Onsager's bound for 36 ions in a round harmonic trap

36 classical point ions move in three dimensions: 25 of kind A (charge q = 3, stiffness s = 1), 3 of kind B (charge q = 2, stiffness s = 2) and 8 of kind C (charge q = 2, stiffness s = 6). A pair at distance r has the energy qq′/r, and the trap gives each particle qsρ²/2, where ρ is its distance from the centre. Enclose the lowest energy E₀.

Bounds are rounded outwards (lower ones down, upper ones up). Percentage gaps come from the printed bounds.

Onsager's idea is to smear each charge over a ball of radius a. By Newton's theorem that can only lower the repulsions, and it adds the self-energy 3q²/(5a). The result is a charged fluid, whose energy is convex in its density, so it can't lie below the fluid's equilibrium.

The fluid. A layer that encloses the charge y balances at ρ³ = y/s, and adds (3/2)(sy²)^(1/3) per unit charge, whose integral is 0.9(sy⁵)^(1/3). Stiffer kinds lie inside, with empty gaps between them.
kind | y | ρ | energy
C | 0 to 16 | 0 to 1.387 | 166.15
B | 16 to 22 | 2 to 2.224 | 80.67
A | 22 to 97 | 2.802 to 4.595 | 1687.56
The total is 1934.38.

Smearing also raises a particle's trap energy by (3/10)qsa². The two costs are least at a³ = q/s, when the ball has the fluid's density, and then total 0.9q²/a. The table uses the unrounded a.
kind | a | cost each | cost in all
A | 1.4422 | 5.61623 | 140.41
B | 1 | 3.6 | 10.80
C | 0.6934 | 5.1921 | 41.54
Subtracting 192.75 gives E₀ ≥ 1741.6.

The best of 300 numerical descents gives 1741.6 ≤ E₀ ≤ 1752.2. Its particles lie at these ρ:
kind | fluid | crystal | 2a | median distance to the nearest particle of any kind
A | 2.80–4.59 | 25 at 3.66–3.78 | 2.88 | 2.44
B | 2.00–2.22 | 3 at 2.05–2.06 | 2.00 | 1.64
C | 0.00–1.39 | 8 at 0.88–0.99 | 1.39 | 1.13

Overlapping balls account for 1.6% of the gap (uncertified, from unrounded values): 52 AA pairs within 2.88, the closest at 2.44 (0.4%); 11 AB pairs within 2.44, the closest at 2.20 (under 0.1%); 6 BC pairs within 1.69, the closest at 1.60 (under 0.1%) and 16 CC pairs within 1.39, the closest at 1.11 (1.2%). The rest is the smeared crystal's energy above the fluid's. Relative to the correlation energy, 182.2, by which the crystal undercuts the 1934.38 of the fluid, the gap is 5.8%. Other shapes, each at its best size, do no better:
smearing | lower bound | gap
hollow spheres | 1732.0 | 11%
Gaussian clouds | 1735.0 | 9.4%
balls of one radius, 1.137 | 1721.4 | 17%

By the virial theorem the trap holds a third of E₀, so in any ground state its energy is between 580.5 and 584.1.